3-state Potts model on the diamond lattice, with J₁ and J₃

The infinite diamond lattice has sites (0,0,0), (1,1,1), repeated with periods (2,2,0), (2,0,2) and (0,2,2), with metric R² = x² + y² + z². Each site has one of 3 colours s, and H = Σ J δ(sᵢ, sⱼ), counting each pair once, with couplings labelled by symmetry class.

class | R² | example | pairs per site
1 | 3 | (0,0,0) to (1,1,1) | 2
3 | 11 | (0,0,0) to (−3,1,1) | 6

Bound the ground-state energy per site, E₀, for (J₁, J₃) = (−5, 1), (2, −1) and (−8, 5).

With spatial averages P = ⟨δ(sᵢ, sⱼ)⟩, the energy per site is E = 2J₁P₁ + 6J₃P₃. An inequality that holds in every state of a small cluster can be averaged over all the cluster's symmetry images. That makes it a linear constraint on these moments in any configuration, periodic or not. Below, a, b, c, … are the values on a cluster's sites, in order, and brackets give the classes of their pairs. Each step adds a constraint that the last optimum violates, and minimizes E again. The steps were picked from a wider search, with the final certificate known.

For (−5, 1), E = −10P₁ + 6P₃. Term by term, E ≥ −10 at the moments (P₁, P₃) = (1, 0).
On the tetrahedron a (2,2,0), b (1,1,1), c (0,0,0), d (−1,1,−1) [ab, bc, cd in class 1; da in 3], one of a = b, b = c, c = d, d ≠ a must fail. Their failure rates obey 3(1 − P₁) + (P₃) ≥ 1, or L₁ = 2 − 3P₁ + P₃ ≥ 0. It was −1 at the last optimum; now linear programming gives E ≥ −20/3 at (2/3, 0).
On the tetrahedron a (0,0,0), b (2,2,0), c (3,−1,1), d (1,1,1) [ad, bd in 1; ab, cd in a further class 2, with R² = 8; ac, bc in 3], weights 1, 1, 1, −1 give ⟨Σ N²⟩ = 4 − 4P₁ + 4P₃ ≥ 1+1, or L₂ = 1 − 2P₁ + 2P₃ ≥ 0. Here N is the total weight of the sites of one colour, and 3 integers with a given sum have the least Σ N² when as equal as possible. It was −1/3; now E ≥ −6 at (3/4, 1/4).
The certificate is E + 6 = 2L₁ + 2L₂, in which no term is negative. From above, a search of periodic cells suggests colour 1 where x + y − z ≡ 0, 1 mod 8; otherwise colour 2 (4-site cell). Per cell 6 of 8 and 6 of 24 pairs are alike, which matches the optimum, so E₀ = −6.
Relative to the ordering energy (a uniformly random configuration’s energy minus this one’s), −4/3 + 6 = 14/3, the gap went 86%, 14%, 0, and dropping one constraint reopens it to 21% (L₁) or 14% (L₂). For general couplings the multipliers are −J₁ − 3J₃ on L₁ and (J₁ + 9J₃)/2 on L₂. Varying J₃ alone, the proof holds for 5/9 ≤ J₃ ≤ 5/3. Below 5/9 the structure is beaten by colour 1 everywhere, with moments (1, 1). Above 5/3 it is beaten by colour 1 at (0,0,0), (1,1,1); colour 2 at (2,2,0), (3,3,1); otherwise colour 3, with periods (2,0,2), (2,4,−2), (−2,4,2) (8-site cell), with moments (5/8, 1/8).

For (2, −1), E = 4P₁ − 6P₃. With L₁ and L₂, E ≥ −6 at (0, 1).
On the sites of L₂, weights 1, 1, −1, 1 give ⟨Σ N²⟩ = 4 + 4P₁ − 4P₃ ≥ 1+1, or L₃ = 1 + 2P₁ − 2P₃ ≥ 0. It was −1; now E ≥ −4 at (1/2, 1).
On the tetrahedron a (0,0,0), b (3,1,−1), c (2,−2,0), d (1,1,1) [da in 1; ab, bc, cd in 3], one of a = b, b = c, c = d, d ≠ a must fail. Their failure rates obey 3(1 − P₃) + (P₁) ≥ 1, or L₄ = 2 + P₁ − 3P₃ ≥ 0. It was −1/2; now E ≥ −7/2 at (1/4, 3/4).
The certificate is E + 7/2 = (3/2)L₃ + L₄. Take colour 1 where x + y − z ≡ 0, 5 mod 8; otherwise colour 2 (4-site cell). Per cell 2 of 8 and 18 of 24 pairs are alike, which matches the optimum, so E₀ = −7/2.
Relative to the ordering energy, −2/3 + 7/2 = 17/6, the gap went 88%, 18%, 0, and dropping one constraint reopens it to 18% (L₃) or 18% (L₄). The simpler choice of colour 1 everywhere has moments (1, 1), so the certificate's nonzero term is L₃ = 1, and it lies (3/2)·1 = 3/2 above the lower bound.

For (−8, 5), E = −16P₁ + 30P₃. With L₁ to L₄, E ≥ −8 at (1/2, 0).
On a (3,1,−1), b (2,−2,0), c (0,0,0), d (−1,−1,1), e (2,0,2), with [ab] for δ(a, b), add these lines, whose means follow the arrows:
  −3[cd] → −3P₁
  3([bd] + [de]) + 2([ab] + [ac] + [ae]) → 12P₃
  2[be] − ([bc] + [ce]) → 0, in class 2
Over 3⁵ states the least sum is −1, so L₅ = 1 − 3P₁ + 12P₃ ≥ 0. It was −1/2; now E ≥ −65/9 at (5/9, 1/18).
On a (2,0,−2), b (1,−1,−1), c (3,1,−1), d (2,−2,0), e (0,0,0), f (4,0,0), g (2,2,0), k (3,−1,1), l (1,1,1), m (0,−2,2), o (4,2,2), add:
  −([bd] + [be] + [cf] + [cg] + [dk] + [el] + [fk] + [gl]) − 2([ab] + [ac]) → −12P₁
  4([ak] + [al]) + 2([bf] + [bg] + [bm] + [cd] + [ce] + [co] + [dl] + [ek] + [fl] + [gk] + [km] + [ko] + [lm] + [lo]) → 36P₃
  [ad] + [ae] + [af] + [ag] + [df] + [eg] − ([bk] + [bl] + [ck] + [cl]) − 2[bc] → 0, in class 2
Over 3¹¹ states the least sum is −4, so L₆ = 1 − 3P₁ + 9P₃ ≥ 0. It was −1/6; now E ≥ −41/6 at (7/12, 1/12).
On a cluster of 9 sites, optimized weights (not listed), checked on all 3⁹ states, give L₇ = 86 − 182P₁ + 235P₃ ≥ 0. It was −7/12; now E ≥ −6344/933 at (539/933, 76/933).
The certificate is E + 6344/933 = (1700/933)L₆ + (18/311)L₇. Take colour 1 at (0,0,0), (1,1,1); colour 2 at (2,2,0), (3,3,1); otherwise colour 3, with periods (2,0,2), (2,4,−2), (−2,4,2) (8-site cell). Per cell 10 of 16 and 6 of 48 pairs are alike, and the moments are (5/8, 1/8), so −6344/933 ≤ E₀ ≤ −25/4. The gap, (1700/933)·(1/4) + (18/311)·(13/8) = 2051/3732, comes from L₆ = 1/4 and L₇ = 13/8. The search did not close it.
Relative to the ordering energy, 14/3 + 25/4 = 131/12, the gap went 16%, 8.9%, 5.3%, 5.0%, and dropping one constraint widens it to 7.6% (L₆) or 5.3% (L₇). The simpler choice of colour 1 where x + y − z ≡ 0, 1 mod 8; otherwise colour 2 (4-site cell) has moments (3/4, 1/4), so the certificate's nonzero terms are L₆ = 1 and L₇ = 33/4, and it lies (1700/933)·1 + (18/311)·(33/4) = 4291/1866 above the lower bound.

The searches whose results were kept took 0.4 s.